Ternary alloy on the hcp lattice: how to share the energy among clusters

The infinite hcp lattice consists of the integer points (x, y, z) with x − y ≡ 0 mod 3 for even z and x − y ≡ 1 mod 3 for odd z, with metric R² = x² + xy + y² + 2z². Each site holds an atom X, Y or Z. An X or Y has the energy −μ, and a pair of them has V, labelled by its symmetry class and species. Z has no energy.

class | R² | example | pairs per site
1 | 3 | (0,0,0) to (1,1,0), Δz = 0 | 3
1′ | 3 | (0,0,0) to (1,0,1), Δz = ±1 | 3

Bound the ground-state energy per site, E₀, for (V₁_XX, V₁_YY, V₁_XY, V₁′_XX, V₁′_YY, V₁′_XY, μ_X, μ_Y) = (3, 1, 1, 3, 3, 1, 13, 11), (3, 2, −1, 3, −1, 1, 1, 7) and (6, 4, −1, −4, 3, 3, 8, 16).

With θ and P the fractions of sites and of ordered pairs that hold those species, the energy per site is E = 3V₁_XX P₁_XX + 3V₁_YY P₁_YY + 6V₁_XY P₁_XY + 3V₁′_XX P₁′_XX + 3V₁′_YY P₁′_YY + 6V₁′_XY P₁′_XY − μ_X θ_X − μ_Y θ_Y. If a cluster's energy ε averages to E over its symmetry images, then E₀ ≥ min ε. Equal shares divide each coefficient by the number of such terms in the cluster. Optimized shares, from a linear program, move weight between terms that are congruent under the lattice's symmetries. Consistent marginals also allow differences of congruent products that are not in H, which average to zero too. Every bound is checked exactly on all states. The clusters need not be nested, and a site's letter also stands for its value.

sites | cluster | terms in θ_X, θ_Y, P₁_XX, P₁_YY, P₁_XY, P₁′_XX, P₁′_YY, P₁′_XY | states up to symmetry
5 | a (1,0,−1), b (2,−1,0), c (0,0,0), d (1,1,0), e (1,0,1) | 5, 5, 3, 3, 6, 6, 6, 12 | 60
6 | a (0,0,0), b (1,1,0), c (−1,2,0), d (1,0,1), e (−1,1,1), f (0,2,1) | 6, 6, 6, 6, 12, 6, 6, 12 | 92
7 | a (2,−1,0), b (0,0,0), c (1,1,0), d (1,0,1), e (2,−1,2), f (0,0,2), g (1,1,2) | 7, 7, 6, 6, 12, 6, 6, 12 | 276
8 | a (1,0,−1), b (1,−2,0), c (2,−1,0), d (0,0,0), e (3,0,0), f (1,1,0), g (−1,2,0), k (1,0,1) | 8, 8, 9, 9, 18, 6, 6, 12 | 990

For (3, 1, 1, 3, 3, 1, 13, 11), take species X where 2x − 5y ≡ 0, 6, 14, 20 mod 24; species Y for 2, 3, 11, 12, 15, 23; otherwise species Z (16-site cell). Its moments (θ_X, θ_Y, P₁_XX, P₁_YY, P₁_XY, P₁′_XX, P₁′_YY, P₁′_XY) are (1/4, 3/8, 0, 1/6, 1/8, 0, 0, 1/8), so E₀ ≤ −43/8. The table gives a lowest state of each cluster under equal shares, and its lower bounds. Gaps, in brackets, are relative to the ordering energy (a uniformly random configuration’s energy minus this one’s), −10/3 + 43/8 = 49/24. Consistent marginals gain nothing over optimized shares on these clusters. An entry “same” repeats the bound to its left.

sites | lowest state | equal | optimized
5 | XZYYX | −33/5 (60%) | −43/8
6 | ZXYYXZ | −6 (31%) | same
7 | XYYZXYY | −7 (80%) | −43/8
8 | XXZZXZXX | −65/8 (135%) | −43/8

So E₀ = −43/8. On 5 sites equal shares pick XZYYX, which, averaged over the cluster's symmetries, gives ⟨aˣbʸ⟩ = 2/3 but ⟨aʸbˣ⟩ = 0 (aˣ is 1 if a holds X, and otherwise 0), although these are congruent.

For (3, 2, −1, 3, −1, 1, 1, 7), take species X where 2x + 3z ≡ 0 mod 6; species Z for 1; otherwise species Y (6-site cell). Its moments are (1/6, 2/3, 0, 1/3, 1/6, 0, 4/9, 1/9), so E₀ ≤ −9/2. Gaps, in brackets, are relative to the ordering energy, −1/3 + 9/2 = 25/6. Consistent marginals gain nothing over optimized shares on these clusters.

sites | lowest state | equal | optimized
5 | YXYYY | −34/5 (55%) | −9/2
6 | ZYYXYY | −29/6 (8.0%) | same
7 | XYYYXYY | −44/7 (43%) | −9/2
8 | YXYYXYXY | −31/4 (78%) | −9/2

So E₀ = −9/2. On 5 sites equal shares pick YXYYY, which gives ⟨bʸ⟩ = 2/3 but ⟨aʸ⟩ = 1.

For (6, 4, −1, −4, 3, 3, 8, 16), take species Z where x + y + 3z ≡ 0 mod 6; species Y for 2, 4; otherwise species X (12-site cell). Its moments are (1/2, 1/3, 1/6, 1/18, 2/9, 1/3, 1/9, 1/9), so E₀ ≤ −8. Gaps, in brackets, are relative to the ordering energy, −11/3 + 8 = 13/3. Consistent marginals gain nothing over optimized shares on these clusters.

sites | lowest state | equal | optimized
5 | XXXYX | −53/5 (60%) | −8
6 | ZXYXYZ | −19/2 (35%) | same
7 | XXYXXXY | −79/7 (76%) | −8
8 | XYXXYXYX | −19 (254%) | −8

So E₀ = −8.

The linear programs for the two largest clusters took 0.1 s on 7 sites and 0.3 s on 8 sites.